Building the Kantorovich potential of six electrons on 13 sites of a triangular lattice

A finite lattice model has six electrons, at most one per site. Along two unit vectors at 60°, the sites are A (2,0), B (1,1), C (2,1), D (1,2), E (2,2), F (3,2), G (4,2), H (0,3), J (1,3), K (2,3), L (0,4), M (1,4), P (0,5):

   A
  B C
   D E F G
  H J K
   L M
    P

The Coulomb pair energy 36/r is rounded to w = 36, 21, 18, 14, 12, 10, 10, 8 at squared distances r² = 1, 3, 4, 7, 9, 12, 13, 19. The mean occupations are ρ = A 0.2, B 0.2, C 0.5, D 0.3, E 0.7, F 0.5, G 0.2, H 0.2, J 0.6, K 0.7, L 0.4, M 0.8, P 0.7. A plan is a mixture of configurations (lists of occupied sites) with these means, and V is the least mean repulsion of any plan. No quantum state with these occupations has less.

The pair energies are
   B  C  D  E  F  G  H  J  K  L  M  P
A 36 36 21 18 14 10 14 14 12 10 10  8
B    36 36 21 14 10 21 18 14 14 12 10
C       36 36 21 14 18 21 18 14 14 10
D          36 18 12 36 36 21 21 18 14
E             36 18 21 36 36 18 21 14
F                36 14 21 36 14 18 12
G                   10 14 21 10 14 10
H                      36 18 36 21 18
J                         36 36 36 21
K                            21 36 18
L                               36 36
M                                  36

Given any potential u on the sites, call a configuration's repulsion minus its sum of u its net energy. If c is the lowest of the 1716 net energies, averaging gives V ≥ c + Σ u_i ρ_i. Start from the potential of ρ less the one unit of charge nearest the site (its own first), rounded: u = A 63, B 78, C 98, D 117, E 132, F 105, G 68, H 100, J 142, K 132, L 116, M 127, P 92. The lowest is ADFKLM, with c = 306 − 63 − 117 − 105 − 132 − 116 − 127 = −354, so V ≥ −354 + 680.8 = 326.8.

If every lowest configuration has at most k electrons in a set S, but ρ(S) > k, raising u on S by δ gains δ(ρ(S) − k), until a fuller configuration ties. Each step scans many sets for an S with a large gain. It lists the configurations that are lowest, then one that ties with them soonest and its present net energy.
1. S = ACEJMP has ρ = 3.5 but gets 2 from ADFKLM. ADEKLM has 3 there, at 335 − 63 − 117 − 132 − 132 − 116 − 127 = −352, so δ = 2. Now u = (65, 78, 100, 117, 134, 105, 68, 100, 144, 132, 116, 129, 94), c = −358, V ≥ 329.8.
2. S = CEJKM has ρ = 3.3 but gets at most 3 from ADEKLM, ADFKLM, BEFJMP. CEGJMP has 4 there, at 315 − 100 − 134 − 68 − 144 − 129 − 94 = −354, so δ = 4. Now u = (65, 78, 104, 117, 138, 105, 68, 100, 148, 136, 116, 133, 94), c = −370, V ≥ 331.
3. S = FGKLP has ρ = 2.5 but gets 2 from ADEKLM, BEFJMP, CEGJMP, CEHKMP. CDFKLM has 3 there, at 342 − 104 − 117 − 105 − 136 − 116 − 133 = −369, so δ = 1. Now u = (65, 78, 104, 117, 138, 106, 69, 100, 148, 137, 117, 133, 95), c = −372, V ≥ 331.5.
4. S = JKM has ρ = 2.1 but gets 2 from ADEKLM, BEFJMP, CDFKLM, CEGJMP, CEHKMP, CFHJKP, CFJKLP, DEGKLM. CFJKMP has 3 there, at 354 − 104 − 106 − 148 − 137 − 133 − 95 = −369, so δ = 3. Now u = (65, 78, 104, 117, 138, 106, 69, 100, 151, 140, 117, 136, 95), c = −378, V ≥ 331.8.

The lowest configurations can now be mixed into ρ, and such a plan attains the bound:
probability | configuration | repulsion | sum of u
0.2 | ADEKLM | 335 | 713
0.2 | BEFJMP | 326 | 704
0.1 | CEGJMP | 315 | 693
0.1 | CEHKMP | 335 | 713
0.1 | CFHJKP | 318 | 696
0.1 | CFJKLP | 335 | 713
0.1 | CFJKMP | 354 | 732
0.1 | DEGKLM | 339 | 717
Hence V = 0.2·335 + 0.2·326 + 0.1·315 + 0.1·335 + 0.1·318 + 0.1·335 + 0.1·354 + 0.1·339 = 331.8, which is 55.04 below the mean field, Σ_{i<j} w_ij ρ_i ρ_j = 386.84. Relative to that 55.04, the gap was 9.1% initially, 3.6% after step 1, 1.5% after step 2 and 0.55% after step 3.